Order of two Bloch levels at Γ in a base-centred orthorhombic lattice with space group Cmcm

A particle in the infinite continuum has H = −∇² + V, with

V = −1.5 C₁ − 0.8 C₂
C₁ = cos x cos y cos 2z
C₂ = sin 2y sin z

The coordinates are the phases bᵢ·r of the conventional cell's reciprocal basis, so ∇² = ∂x² + 1.5∂y² + 0.5∂z², with energies in units of ħ²b₁²/2m. Reciprocal vectors G = (h, j, l) have integer entries with h + j even, and |G|² = h² + 1.5j² + 0.5l².

At Bloch vector k = (0, 0, 0), sector A is even under (x, y, z) → (−x, y, z), and odd under (x, −y, z + π) and (−x, −y, −z). Sector B is even under (−x, y, z), and odd under (x, −y, z + π) and (x, y, −z + π). Bound their lowest levels, E_A and E_B, and Δ = E_B − E_A.

Bounds are rounded outwards (lower ones down, upper ones up). Percentages, and bounds on Δ for this V, come from the printed numbers.

Term by term V ≥ −(1.5×1 + 0.8×1) = −2.3, and subdividing the cell proves V ≥ v = −2.

Sector A has symmetrized waves of kinetic energy 0.5, 2.5, 3, …, of which 16 are needed.

function | kinetic energy t | mean square
f₁ = sin z | 0.5 | 1/2
f₂ = cos x sin y | 2.5 | 1/4
f₃ = cos x cos y sin z | 3 | 1/8
f₄ = cos 2x sin z | 4.5 | 1/4
f₅ = cos x sin y cos 2z | 4.5 | 1/8
f₆ = sin 3z | 4.5 | 1/2
f₇ = sin 2y | 6 | 1/2
f₈ = cos 2y sin z | 6.5 | 1/4
f₉ = cos x cos y sin 3z | 7 | 1/8
f₁₀ = sin 2y cos 2z | 8 | 1/4
f₁₁ = cos 2x sin 3z | 8.5 | 1/4
f₁₂ = cos 2x cos 2y sin z | 10.5 | 1/8
f₁₃ = cos 2y sin 3z | 10.5 | 1/4
f₁₄ = cos 2x cos 2y sin 3z | 14.5 | 1/8
f₁₅ = cos x sin 3y | 14.5 | 1/4
f₁₆ = cos x sin 3y cos 2z | 16.5 | 1/8

C₁f₁ = −(1/2) f₃ + (1/2) f₉
C₂f₁ = (1/2) f₇ − (1/2) f₁₀
Vf₁ = 0.75 f₃ − 0.4 f₇ − 0.75 f₉ + 0.4 f₁₀
C₁f₃ = −(1/8) f₁ − (1/8) f₄ + (1/8) f₆ − (1/8) f₈ + (1/8) f₁₁ − (1/8) f₁₂ + (1/8) f₁₃ + (1/8) f₁₄
C₂f₃ = (1/4) f₂ − (1/4) f₅ + (1/4) f₁₅ − (1/4) f₁₆
Vf₃ = 0.1875 f₁ − 0.2 f₂ + 0.1875 f₄ + 0.2 f₅ − 0.1875 f₆ + 0.1875 f₈ − 0.1875 f₁₁ + 0.1875 f₁₂ − 0.1875 f₁₃ − 0.1875 f₁₄ − 0.2 f₁₅ + 0.2 f₁₆

So f₁ has energy θ = 0.5, and squared couplings (after normalization) w₃ = 0.75²/4 = 0.140625, w₇ = 0.4² = 0.16, w₉ = 0.75²/4 = 0.140625 and w₁₀ = 0.4²/2 = 0.08. Orthogonal to f₁ and f₃, H ≥ t + v ≥ 2.5 − 2 = 0.5. So E = 0.341 is a lower bound if the Schur complement of H − E on f₁ and f₃ is nonnegative. Each other function lowers that by at most the product of its couplings over t + v − E, which leaves 1/2 × [[a, b], [b, c]], with
a = 0.159 − 0.16/3.659 − 0.140625/4.659 − 0.08/5.659 ≥ 0.0709
c = 0.66475 − 0.02/0.159 − (803/12800)/2.159 − (9/512)/4.159 − (9/512)/6.159 − (27/1024)/8.159 − (737/25600)/12.159 − 0.01/14.159 ≥ 0.4965
b = 0.1875
As a > 0 and ac ≥ b², E_A ≥ 0.341. From above, f₁ + u f₃ has energy (0.5 + 0.375 u + 0.75 u²)/(1 + 0.25 u²), and u = −0.29 gives E_A ≤ 0.445.

Sector B starts at t = 0.5, 3, 4.5, …, of which 13 are needed.

function | t | mean square
g₁ = cos z | 0.5 | 1/2
g₂ = cos x cos y cos z | 3 | 1/8
g₃ = cos 2x cos z | 4.5 | 1/4
g₄ = cos x sin y sin 2z | 4.5 | 1/8
g₅ = cos 3z | 4.5 | 1/2
g₆ = cos 2y cos z | 6.5 | 1/4
g₇ = cos x cos y cos 3z | 7 | 1/8
g₈ = sin 2y sin 2z | 8 | 1/4
g₉ = cos 2x cos 3z | 8.5 | 1/4
g₁₀ = cos 2x cos 2y cos z | 10.5 | 1/8
g₁₁ = cos 2y cos 3z | 10.5 | 1/4
g₁₂ = cos 2x cos 2y cos 3z | 14.5 | 1/8
g₁₃ = cos x sin 3y sin 2z | 16.5 | 1/8

C₁g₁ = (1/2) g₂ + (1/2) g₇
C₂g₁ = (1/2) g₈
Vg₁ = −0.75 g₂ − 0.75 g₇ − 0.4 g₈
C₁g₂ = (1/8) g₁ + (1/8) g₃ + (1/8) g₅ + (1/8) g₆ + (1/8) g₉ + (1/8) g₁₀ + (1/8) g₁₁ + (1/8) g₁₂
C₂g₂ = (1/4) g₄ + (1/4) g₁₃
Vg₂ = −0.1875 g₁ − 0.1875 g₃ − 0.2 g₄ − 0.1875 g₅ − 0.1875 g₆ − 0.1875 g₉ − 0.1875 g₁₀ − 0.1875 g₁₁ − 0.1875 g₁₂ − 0.2 g₁₃

Here θ = 0.5, and w₂ = 0.75²/4 = 0.140625, w₇ = 0.75²/4 = 0.140625 and w₈ = 0.4²/2 = 0.08. Keeping g₁ and g₂, with E = 0.397 below 4.5 − 2:
a = 0.103 − 0.140625/4.603 − 0.08/5.603 ≥ 0.0581
c = 0.65075 − (803/12800)/2.103 − (9/512)/4.103 − (9/512)/6.103 − (27/1024)/8.103 − (9/1024)/12.103 − 0.01/14.103 ≥ 0.609
b = −0.1875
As a > 0 and ac ≥ b², E_B ≥ 0.397. From above, g₁ + u g₂ has energy (0.5 − 0.375 u + 0.75 u²)/(1 + 0.25 u²), and u = 0.29 gives E_B ≤ 0.445.

So far −0.048 ≤ Δ ≤ 0.104, which leaves the order open. Now let P project on a sector's n functions of least kinetic energy, listed above or not. Ritz's upper bound ignores the rest. Schur's lower bound keeps the couplings to them, but lowers V to −2 among them. Aronszajn's lowers W = V + 2 ≥ 0 to WP(PWP)⁻¹PW, and also bounds the second level, which Temple's inequality needs.

sector | n | Ritz (upper) | Schur | Aronszajn | Temple | (upper − best lower)/splitting | time
A | 1 | 0.50 | 0.23 | 0.25 | no bound | 797% | 5 ms
A | 3 | 0.445 | 0.353 | 0.357 | 0.219 | 280% | 4 ms
A | 7 | 0.415 | 0.367 | 0.369 | 0.289 | 147% | 4 ms
A | 16 | 0.38067 | 0.37980 | 0.37982 | 0.37470 | 2.7% | 5 ms
A | 36 | 0.379973 | 0.379901 | 0.379902 | 0.379188 | 0.23% | 8 ms
A | 80 | 0.37990782 | 0.37990758 | 0.37990759 | 0.37990349 | 0.00073% | 17 ms
B | 1 | 0.50 | 0.26 | 0.28 | 0.00 | 701% | 4 ms
B | 5 | 0.444 | 0.398 | 0.400 | 0.350 | 140% | 4 ms
B | 12 | 0.41148 | 0.41126 | 0.41126 | 0.41031 | 0.70% | 3 ms
B | 27 | 0.411325 | 0.411290 | 0.411290 | 0.411040 | 0.11% | 6 ms
B | 61 | 0.41129354 | 0.41129350 | 0.41129350 | 0.41129309 | 0.00013% | 12 ms

Hence 0.03138568 ≤ Δ ≤ 0.03138595, and A is lower. Among all the levels at this k (uncertified), E_A is band 2 and E_B is band 3.

First-order perturbation theory gives Δ = 0, missing the splitting. Second order gives 0.5 − 0.140625/2.5 − 0.16/5.5 − 0.140625/6.5 − 0.08/7.5 ≈ 0.3823578 for A, which is provably too high, by about 7.8% of |Δ|. For B it gives 0.5 − 0.140625/2.5 − 0.140625/6.5 − 0.08/7.5 ≈ 0.4114487, which is provably too high, by about 0.49% of |Δ|.

By Hellmann–Feynman, ⟨C⟩ is a level's slope in that term's amplitude. Every term has mean 0 in f₁ and g₁. The means in the converged states are uncertified, and the last column is proved.

term | mean in state A | in state B | Δ without the term
C₁ | 0.11 | 0.10 | [0.0288, 0.0289]
C₂ | 0.10 | 0.03 | [−0.000001, 0.000001]